Positive operators on three qubits: is AB + BA ≥ 0?

X, Y, Z are Pauli matrices, and a string is a product of them. Show that A and B are nonnegative, and decide whether AB + BA ≥ 0, as it would be for numbers.
  (a) A = 5 − 3Y₁Y₂ − 3X₁X₃; B = 7 + 3X₂X₃ + X₂Z₃ − 3Z₂Z₃
  (b) A = 2 − Y₁Y₂ − X₁X₃; B = 6 + 4X₂X₃ − 3X₂Z₃ + Z₂Z₃
  (c) A = 5 + 4Y₁Y₂ + 2X₁X₃; B = 8 + 3X₂X₃ + 3X₂Z₃ − 3Z₂Z₃
  (d) A = 5 + 4Y₁Y₂ − 2X₁X₃; B = 5 + X₂X₃ + 3X₂Z₃ + Z₂Z₃

Bounds are rounded outwards (lower ones down, upper ones up).

(a) A sum Σ aP of mutually anticommuting strings squares to Σ a², so it is at least −√(Σ a²). Splitting the terms into such groups,
  −3Y₁Y₂ − 3X₁X₃ ≥ −√(9 + 9) = −3√2
and A ≥ 5 − 3√2 ≥ 0.75. Likewise
  X₂Z₃ − 3Z₂Z₃ ≥ −√(1 + 9) = −√10
  3X₂X₃ ≥ −3
and B ≥ 4 − √10 ≥ 0.83. If A and B commuted, that would settle it. But AB − BA = 18iY₁Z₂X₃ + 6iY₁Z₂Z₃ + 18iY₁X₂Z₃ + 6iX₁X₂Y₃ − 18iX₁Z₂Y₃.

Anticommuting pairs drop out of the symmetric product: AB + BA = 70 − 42Y₁Y₂ − 18X₁X₂ − 42X₁X₃ + 30X₂X₃ + 10X₂Z₃ − 30Z₂Z₃. The question is whether M = AB + BA = 70 + 2H is nonnegative, where H = −21Y₁Y₂ − 9X₁X₂ − 21X₁X₃ + 15X₂X₃ + 5X₂Z₃ − 15Z₂Z₃.

Take the state (unnormalized, with Z = 1 on ↑):
  4|↑↑↑⟩ − 4|↑↑↓⟩ − |↑↓↑⟩ − 5|↑↓↓⟩ − 7|↓↑↑⟩ − 2|↓↓↑⟩ + 5|↓↓↓⟩ on sites 1, 2 and 3, with ⟨X₁X₂⟩ = −21/68, ⟨X₁X₃⟩ = 33/68, ⟨Y₁Y₂⟩ = 35/68, ⟨X₂X₃⟩ = −3/4, ⟨X₂Z₃⟩ = −5/34, ⟨Z₂Z₃⟩ = 47/68
This gives ⟨H⟩ = −21·(35/68) − 9·(−21/68) − 21·(33/68) + 15·(−3/4) + 5·(−5/34) − 15·(47/68) = −2759/68 ≤ −40.5735. Then ⟨M⟩ = 70 + 2·(−2759/68) = −379/34 ≤ −11.1470, so the inequality is false. M's least eigenvalue (uncertified) is about −11.239.

(b) Grouping the terms,
  −Y₁Y₂ − X₁X₃ ≥ −√(1 + 1) = −√2
and A ≥ 2 − √2 ≥ 0.58. Likewise
  4X₂X₃ − 3X₂Z₃ ≥ −√(16 + 9) = −5
  Z₂Z₃ ≥ −1
and B ≥ 0. But AB − BA = 8iY₁Z₂X₃ − 6iY₁Z₂Z₃ − 2iY₁X₂Z₃ − 6iX₁X₂Y₃ + 2iX₁Z₂Y₃.

Now AB + BA = 24 − 12Y₁Y₂ − 8X₁X₂ − 12X₁X₃ + 16X₂X₃ − 12X₂Z₃ + 4Z₂Z₃. The question is whether M = AB + BA = 24 + 4H is nonnegative, where H = −3Y₁Y₂ − 2X₁X₂ − 3X₁X₃ + 4X₂X₃ − 3X₂Z₃ + Z₂Z₃.

Take the state:
  2|↑↑↑⟩ − 3|↑↑↓⟩ + 3|↑↓↑⟩ + 2|↑↓↓⟩ + 4|↓↑↓⟩ − 2|↓↓↑⟩ on sites 1, 2 and 3, with ⟨X₁X₂⟩ = ⟨X₁X₃⟩ = 4/23, ⟨Y₁Y₂⟩ = ⟨X₂Z₃⟩ = 12/23, ⟨X₂X₃⟩ = −13/23, ⟨Z₂Z₃⟩ = −15/23
This gives ⟨H⟩ = −3·(12/23) − 2·(4/23) − 3·(4/23) + 4·(−13/23) − 3·(12/23) − 15/23 = −159/23 ≤ −6.9130. Then ⟨M⟩ = 24 + 4·(−159/23) = −84/23 ≤ −3.6521, so the inequality is false. M's least eigenvalue is about −3.666.

(c) Grouping the terms,
  4Y₁Y₂ + 2X₁X₃ ≥ −√(16 + 4) = −2√5
and A ≥ 5 − 2√5 ≥ 0.52. Likewise
  3X₂Z₃ − 3Z₂Z₃ ≥ −√(9 + 9) = −3√2
  3X₂X₃ ≥ −3
and B ≥ 5 − 3√2 ≥ 0.75. But AB − BA = −24iY₁Z₂X₃ − 24iY₁Z₂Z₃ − 24iY₁X₂Z₃ − 12iX₁X₂Y₃ + 12iX₁Z₂Y₃.

Now AB + BA = 80 + 64Y₁Y₂ + 12X₁X₂ + 32X₁X₃ + 30X₂X₃ + 30X₂Z₃ − 30Z₂Z₃. The question is whether M = AB + BA = 80 + 2H is nonnegative, where H = 32Y₁Y₂ + 6X₁X₂ + 16X₁X₃ + 15X₂X₃ + 15X₂Z₃ − 15Z₂Z₃.

Take the state:
  3|↑↑↑⟩ − |↑↑↓⟩ − |↑↓↑⟩ − 4|↑↓↓⟩ + |↓↑↑⟩ + |↓↑↓⟩ + 2|↓↓↑⟩ on sites 1, 2 and 3, with ⟨X₁X₂⟩ = 2/33, ⟨X₁X₃⟩ = −4/11, ⟨Y₁Y₂⟩ = −2/3, ⟨X₂X₃⟩ = −6/11, ⟨X₂Z₃⟩ = −10/33, ⟨Z₂Z₃⟩ = 19/33
This gives ⟨H⟩ = 32·(−2/3) + 6·(2/33) + 16·(−4/11) + 15·(−6/11) + 15·(−10/33) − 15·(19/33) = −1589/33 ≤ −48.1515. Then ⟨M⟩ = 80 + 2·(−1589/33) = −538/33 ≤ −16.3030, so the inequality is false. M's least eigenvalue is about −16.822.

(d) Grouping the terms,
  4Y₁Y₂ − 2X₁X₃ ≥ −√(16 + 4) = −2√5
and A ≥ 5 − 2√5 ≥ 0.52. Likewise
  3X₂Z₃ + Z₂Z₃ ≥ −√(9 + 1) = −√10
  X₂X₃ ≥ −1
and B ≥ 4 − √10 ≥ 0.83. But AB − BA = −8iY₁Z₂X₃ − 24iY₁Z₂Z₃ + 8iY₁X₂Z₃ + 12iX₁X₂Y₃ + 4iX₁Z₂Y₃.

Now AB + BA = 50 + 40Y₁Y₂ − 4X₁X₂ − 20X₁X₃ + 10X₂X₃ + 30X₂Z₃ + 10Z₂Z₃. The question is whether M = AB + BA = 50 + 2H is nonnegative, where H = 20Y₁Y₂ − 2X₁X₂ − 10X₁X₃ + 5X₂X₃ + 15X₂Z₃ + 5Z₂Z₃.

Take the state:
  |↑↑↑⟩ + 7|↑↑↓⟩ − 4|↑↓↑⟩ + 5|↓↑↑⟩ + 3|↓↑↓⟩ − 3|↓↓↑⟩ + 4|↓↓↓⟩ on sites 1, 2 and 3, with ⟨X₁X₂⟩ = 2/25, ⟨X₁X₃⟩ = 44/125, ⟨Y₁Y₂⟩ = −18/25, ⟨X₂X₃⟩ = −34/125, ⟨X₂Z₃⟩ = −62/125, ⟨Z₂Z₃⟩ = −41/125
This gives ⟨H⟩ = 20·(−18/25) − 2·(2/25) − 10·(44/125) + 5·(−34/125) + 15·(−62/125) + 5·(−41/125) = −28.52. Then ⟨M⟩ = 50 + 2·(−28.52) = −7.04, so the inequality is false. M's least eigenvalue is about −7.238.